The dipole polarizability of a harmonic well with a repulsive 1/r² core, in two dimensions

One particle moves in the 2D continuum with H = −½∇² + V and V = 2/r² + r²/2. The positive function ψ = r² exp(−r²/2) solves Hψ = Eψ with E = 3, and so is the ground state. For W = r cos φ, bound α = 2⟨Wψ|(H − E)⁻¹|Wψ⟩/⟨ψ|ψ⟩ from both sides, using only averages in ψ. Bounds are rounded outwards. Widths are taken from the printed bounds; other table entries, intermediate steps and diagnostics use unrounded values.

As an exception, percentages come from the printed numbers.

The density ψ² has ⟨r²⟩ = 3 and ⟨r⁴⟩ = 12. With u = rψ′/ψ, ⟨u²⟩ = 4, ⟨u²r²⟩ = 24 and ⟨u²r⁴⟩ = 168, and by parts ⟨2urᵏ⟩ = −(k + 2)⟨rᵏ⟩. The angular factor Y = cos φ has mean square 1/2, and −r²∇²Y = Y.

For a trial response Fψ, the energy above E is ½⟨|∇F|²⟩, so Hylleraas's principle reads α ≥ ⟨4FW − |∇F|²⟩. With F = f(r)Y this is (1/2)⟨4fr − f′² − f²/r²⟩. The best multiple of r gives Kirkwood's α ≥ (1/2)×6²/2 = 9. Adding r³ gives the matrix [2, 12; 12, 120] and source v = (6, 24), so f = 9r/2 − r³/4 and α ≥ (1/2)×21 = 21/2 = 10.5.

From above, take any flow J that carries the induced charge, −∇·(ψ²J) = 2ψ²W. Then ⟨4FW − |∇F|²⟩ = ⟨|J|² − |J − ∇F|²⟩, so α ≤ ⟨|J|²⟩ (Thomson's principle), with no need for a gap. For J = aY r̂ + br∇Y, any a(r) fixes b = 2r² + ra′ + (1 + 2u)a, and α ≤ (1/2)⟨a² + b²⟩. A purely angular flow gives α ≤ 2⟨r⁴⟩ = 24. For a = c, the bound is (1/2)[48 − 2×18c + Bc²], with B = 4×4 − 2 = 14. At c = 9/7 it is α ≤ 87/7 ≈ 12.43. Two terms have B = [14, 60; 60, 360] and the source 3v, so a = 3/2 − r²/20 and α ≤ 123/10 = 12.3.

With n terms on each side (powers 1, 3, 5, 7, … in f, and one lower in a):
n | ms | α ≥ | α ≤ | width/α
1 | 0.7 | 9.0 | 12.5 | 29%
2 | 2 | 10.5 | 12.3 | 15%
3 | 3 | 11.1 | 12.3 | 9.9%
4 | 5 | 11.52 | 12.23 | 5.8%
6 | 14 | 11.84 | 12.21 | 3.0%
8 | 23 | 11.98 | 12.21 | 1.9%
12 | 67 | 12.096 | 12.196 | 0.82%

Before rounding, the width is exactly ⟨|J − ∇F|²⟩. Kirkwood's value, 9, is 26% too low. Read backwards with the last row, Unsöld's α ≤ 2⟨W²⟩/Δ limits the gap Δ from E to this channel's spectrum to at most 0.2481.